Testing a local energy checked on a grid for a sextic single well

(a) A particle on the line has H = −d²/dx² + V with V = x⁶/4 − x³/4 + 2x (ħ²/2m = 1). E₀ is its lowest energy. Let C be the least value of Hξ/ξ at x = −1, 0 and 1, where ξ > 0 has −ξ′/ξ = 3/8 − 3x²/4. Prove or refute the claim E₀ ≥ C.
(b) As in (a), with V = x⁶ − x³/4 + 2x and −ξ′/ξ = −x²/2.
(c) As in (a), with V = 9x⁶ − x³/4 + 2x and −ξ′/ξ = x³ + 2x.

Bounds are rounded outwards (lower ones down, upper ones up), and in the proof C is rounded towards E₀. Gaps and percentages come from the rounded numbers as printed.

(a) The local energy is x⁶/4 − x³/4 + 2x + (−3x/2) − (9x⁴/16 − 9x²/16 + 9/64) = x⁶/4 − 9x⁴/16 − x³/4 + 9x²/16 + x/2 − 9/64, with the values
  x = −1: 1/4 − 9/16 + 1/4 + 9/16 − 1/2 − 9/64 = −9/64
  x = 0: −9/64
  x = 1: 1/4 − 9/16 − 1/4 + 9/16 + 1/2 − 9/64 = 23/64
so C = −9/64 < −0.140. But at x = −1/2 it is 1/256 − 9/256 + 1/32 + 9/64 − 1/4 − 9/64 = −1/4, which is lower, so Barta's inequality with ξ does not give C.

For real W(x), integrating ‖ψ′ + Wψ‖² by parts gives H = A†A + U, with A = d/dx + W and U = V + W′ − W². As A†A ≥ 0, E₀ ≥ inf U, and a number lies under U if the difference can be written with no negative term. With W = kx² + bx + a, U = x⁶/4 − k²x⁴ − (2bk + 1/4)x³ − (2ak + b²)x² + (−2ab + 2k + 2)x + b − a², and inf U is largest near a = 0.731, b = 0.612 and k = −0.622. For W = −3x²/4 + x/4 + 1/2,
  W′ = 1/4 − 3x/2 and W² = 9x⁴/16 − 3x³/8 − 11x²/16 + x/4 + 1/4
  U = x⁶/4 − 9x⁴/16 + x³/8 + 11x²/16 + x/4
  U + 1/12 = (3/16)(x + 2/3)² + x²(x + 9/8)²[(1/4)(x − 9/8)² + 1/16] + (1/128)x²(x − 1)² + 207x²/16384 ≥ 0
so E₀ ≥ −1/12 > −0.084. That exceeds C, so the claim is true here.

Upper bound. The mean energy of any trial state is at least E₀. Take ψ = φ = e^(−(x + 1/2)²), so that ψ′/φ = −2x − 1. Averaging over the normalized φ², x is Gaussian with mean −1/2 and variance 1/4, so ⟨x⟩ = −1/2, ⟨x²⟩ = 1/2, ⟨x³⟩ = −1/2 and ⟨x⁶⟩ = 19/16. Then
  kinetic = ⟨4x² + 4x + 1⟩ = 2 − 2 + 1 = 1
  potential = ⟨x⁶/4 − x³/4 + 2x⟩ = 19/64 + 1/8 − 1 = −37/64
and E₀ ≤ 1 − 37/64 = 27/64 < 0.422.

So −0.084 ≤ E₀ ≤ 0.422, a gap of 28% of the zero-point energy (1.80). Numerically (uncertified) E₀ ≈ 0.2972. On the same scale the lower bound misses it by 21%, and the upper by 6.9%. C ≈ −0.1406 lies below the numerical E₀ by 24% of that scale.

(b) The local energy is x⁶ − x³/4 + 2x + (−x) − x⁴/4 = x⁶ − x⁴/4 − x³/4 + x, with the values
  x = −1: 1 − 1/4 + 1/4 − 1 = 0
  x = 0: 0
  x = 1: 1 − 1/4 − 1/4 + 1 = 3/2
so C = 0. But at x = −1/2 it is 1/64 − 1/64 + 1/32 − 1/2 = −15/32, which is lower, so Barta's inequality with ξ does not give C.

With W = kx³ + bx + a, U = (1 − k²)x⁶ − 2bkx⁴ − (2ak + 1/4)x³ + (3k − b²)x² + (2 − 2ab)x + b − a², and inf U is largest near a = 0.458, b = 1.05 and k = 0.661. For W = 2x³/3 + x + 1/2,
  W′ = 2x² + 1 and W² = 4x⁶/9 + 4x⁴/3 + 2x³/3 + x² + x + 1/4
  U = 5x⁶/9 − 4x⁴/3 − 11x³/12 + x² + x + 3/4
  U − 2/5 = 5x⁶/9 − 4x⁴/3 − 11x³/12 + x² + x + 7/20 = (x + 1/2)²[(5/9)(x² − x/2 − 9/8)² + (7/36)(x − 5/4)² + 67/1209] + (45/1612)(x − 313/180)² ≥ 0
so E₀ ≥ 2/5 = 0.4. That exceeds C, so the claim is true here.

Upper bound. Take ψ = φ = e^(−(x + 1/4)²), so that ψ′/φ = −2x − 1/2. Averaging over the normalized φ², x is Gaussian with mean −1/4 and variance 1/4, so ⟨x⟩ = −1/4, ⟨x²⟩ = 5/16, ⟨x³⟩ = −13/64 and ⟨x⁶⟩ = 1741/4096. Then
  kinetic = ⟨4x² + 2x + 1/4⟩ = 5/4 − 1/2 + 1/4 = 1
  potential = ⟨x⁶ − x³/4 + 2x⟩ = 1741/4096 + 13/256 − 1/2 = −99/4096
and E₀ ≤ 1 − 99/4096 = 3997/4096 < 0.98.

So 0.40 ≤ E₀ ≤ 0.98, a gap of 28% of the zero-point energy (2.06). Numerically (uncertified) E₀ ≈ 0.845. On the same scale the lower bound misses it by 22%, and the upper by 6.6%. C = 0 lies below the numerical E₀ by 41% of that scale.

(c) The local energy is 9x⁶ − x³/4 + 2x + (3x² + 2) − (x⁶ + 4x⁴ + 4x²) = 8x⁶ − 4x⁴ − x³/4 − x² + 2x + 2, with the values
  x = −1: 8 − 4 + 1/4 − 1 − 2 + 2 = 13/4
  x = 0: 2
  x = 1: 8 − 4 − 1/4 − 1 + 2 + 2 = 27/4
so C = 2. But at x = −1/2 it is 1/8 − 1/4 + 1/32 − 1/4 − 1 + 2 = 21/32, which is lower, so Barta's inequality with ξ does not give C.

Take ψ = (1 − x/2 + 2x²)φ with φ = e^(−5x²/2), so that ψ′/φ = −10x³ + 5x²/2 − x − 1/2. Averaging over the normalized φ², x is Gaussian with mean 0 and variance 1/10, so ⟨x⟩ = 0, ⟨x²⟩ = 1/10, ⟨x³⟩ = 0, ⟨x⁴⟩ = 3/100, ⟨x⁵⟩ = 0, ⟨x⁶⟩ = 3/200, ⟨x⁷⟩ = 0, ⟨x⁸⟩ = 21/2000, ⟨x⁹⟩ = 0 and ⟨x¹⁰⟩ = 189/20000. Then
  norm = ⟨4x⁴ − 2x³ + 17x²/4 − x + 1⟩ = 3/25 + 17/40 + 1 = 309/200
  kinetic = ⟨100x⁶ − 50x⁵ + 105x⁴/4 + 5x³ − 3x²/2 + x + 1/4⟩ = 3/2 + 63/80 − 3/20 + 1/4 = 191/80
  potential = ⟨36x¹⁰ − 18x⁹ + 153x⁸/4 − 10x⁷ + 19x⁶/2 + 111x⁵/16 − 15x⁴/4 + 33x³/4 − 2x² + 2x⟩ = 1701/5000 + 3213/8000 + 57/400 − 9/80 − 1/5 = 22873/40000
and E₀ ≤ (191/80 + 22873/40000)/(309/200) < 1.916. That is less than C, so the claim is false.

A valid lower bound. With W = bx³ + ax, U = (9 − b²)x⁶ − 2abx⁴ − x³/4 + (3b − a²)x² + 2x + a, and inf U is largest near a = 1.47 and b = 2.27. For W = 2x³ + 3x/2,
  W′ = 6x² + 3/2 and W² = 4x⁶ + 6x⁴ + 9x²/4
  U = 5x⁶ − 6x⁴ − x³/4 + 15x²/4 + 2x + 3/2
  U − 185/162 = 5x⁶ − 6x⁴ − x³/4 + 15x²/4 + 2x + 29/81 = (x + 2/3)²[5(x² − 2x/3 − 1/4)² + (17/18)(x + 1/12)² + 271/864] + (7/18)(x + 4/9)² ≥ 0
so E₀ ≥ 185/162 > 1.141.

So 1.141 ≤ E₀ ≤ 1.916, a gap of 29% of the zero-point energy (2.70). Numerically (uncertified) E₀ ≈ 1.8696. On the same scale the lower bound misses it by 27%, and the upper by 1.7%. C = 2 lies above the numerical E₀ by 4.8% of that scale.